Anisotropic two-photon Rabi model: bounds on ⟨σz⟩

A doublet (σz = ±1, σ₊ = σ₋† = |↑⟩⟨↓|) couples to an untruncated oscillator a. In units of a's quantum,
H = a†a + 0.1σz + 0.2(a²σ₊ + a†²σ₋) + 0.3(a†²σ₊ + a²σ₋).
Enclose ⟨σz⟩ in the lowest of the states that H connects to |0,↓⟩ (no quanta).

Bounds are rounded outwards (lower ones down, upper ones up), and pivots are rounded down. Widths come from the printed numbers.

a²σ₊ annihilates |0,↓⟩, and a†²σ₊ and a†²σ₋ alternately generate |0,↓⟩, |2,↑⟩, |4,↓⟩, |6,↑⟩, |8,↓⟩, …. In this chain d(n) = ⟨n|H|n⟩ and β(n) = ⟨n−1|H|n⟩², counting sites from 0.
|4j,↓⟩: d(2j) = 4j − 0.1, β(2j) = 0.04(4j)(4j−1).
|4j+2,↑⟩: d(2j+1) = (4j+2) + 0.1 = 4j + 2.1, β(2j+1) = 0.09(4j+2)(4j+1).
Thus d = −0.1, 2.1, 3.9, 6.1, 7.9, 10.1, 11.9, 14.1, … and β = 0, 0.18, 0.48, 2.7, 2.24, 8.1, 5.28, 16.38, ….

The lowest state is a trial state for H + εσz, whose lowest level therefore obeys E(ε) ≤ E(0) + ε⟨σz⟩. So E(0) is needed from above, and E(±ε) from below. The state ψ = (100, −20, 4, −1) has Σψ² = 10417 and Σdψ² = −1000 + 840 + 62.4 + 6.1 = −91.5, and the links subtract 2(2000√0.18 + 80√0.48 + 4√2.7) ≥ 1821, so ⟨H⟩ ≤ (−91.5 − 1821)/10417 ≤ −0.1835. Its own value of σz, (−10000 + 400 − 16 + 1)/10417 ≈ −0.923, is no bound.

For ε = 0.05, d(2j) = 4j − 0.15 and d(2j+1) = 4j + 2.15. For any weight q > 0, a link can lower the energy by at most qψ(n)² + (β/q)ψ(n−1)², by a completed square. So H ≥ diag R, with R(n) = d(n) − q(n) − β(n+1)/q(n+1) and q(0) = 0. The weights q(2j) = 0.8(4j) and q(2j+1) = 0.8(4j+2) give
R(2j) = 4j − 0.15 − 0.8(4j) − 0.1125(4j+1) = 0.35j − 0.2625,
R(2j+1) = 4j + 2.15 − 0.8(4j+2) − 0.05(4j+3) = 0.6j + 0.4.
Beyond site 3, R(n) ≥ R(4) = 0.4375 ≥ x = −0.2302, so there the pivots of H − x, eliminated inwards by p(n) = d(n) − x − β(n+1)/p(n+1), are at least q(n). From q(4) = 6.4, rounding down:
p(3): 6.3802 − 2.24/6.4 → 6.0302
p(2): 4.0802 − 2.7/6.0302 → 3.6324
p(1): 2.3802 − 0.48/3.6324 → 2.248
p(0): 0.0802 − 0.18/2.248 → 0.0001
All are positive, so E(0.05) ≥ −0.2302.

For ε = −0.05, d(2j) = 4j − 0.05 and d(2j+1) = 4j + 2.05. The same q gives R(2j) = 0.35j − 0.1625 and R(2j+1) = 0.6j + 0.3. Beyond site 3, R(n) ≥ R(4) = 0.5375 ≥ x = −0.1377, and from q(4) = 6.4:
p(3): 6.1877 − 2.24/6.4 → 5.8377
p(2): 4.0877 − 2.7/5.8377 → 3.6251
p(1): 2.1877 − 0.48/3.6251 → 2.0552
p(0): 0.0877 − 0.18/2.0552 → 0.0001
So E(−0.05) ≥ −0.1377.

Hence ⟨σz⟩ ≥ (−0.2302 + 0.1835)/0.05 = −0.934 and ⟨σz⟩ ≤ (−0.1835 + 0.1377)/0.05 = −0.916. With more digits in the energies:
last site kept | ε | lower | upper | width/range of σz
1 | ±0.1 | −0.99 | −0.86 | 0.065
1 | ±0.01 | −1.46 | −0.38 | 0.54
1 | ±0.001 | −6.3 | 4.5 | 5.4
3 | ±0.1 | −0.932 | −0.917 | 0.0075
3 | ±0.01 | −0.9292 | −0.9209 | 0.0042
3 | ±0.001 | −0.960 | −0.890 | 0.035
8 | ±0.1 | −0.932 | −0.918 | 0.0070
8 | ±0.01 | −0.9257 | −0.9243 | 7.0e-4
8 | ±0.001 | −0.92511 | −0.92497 | 7.0e-5

The curvature −E″(0) ≈ 0.13 adds about 0.13|ε| to the width at small ε, while errors in the energies are divided by |ε|. From the row with last site 8 and ε = ±0.001, −0.92511 ≤ ⟨σz⟩ ≤ −0.92497.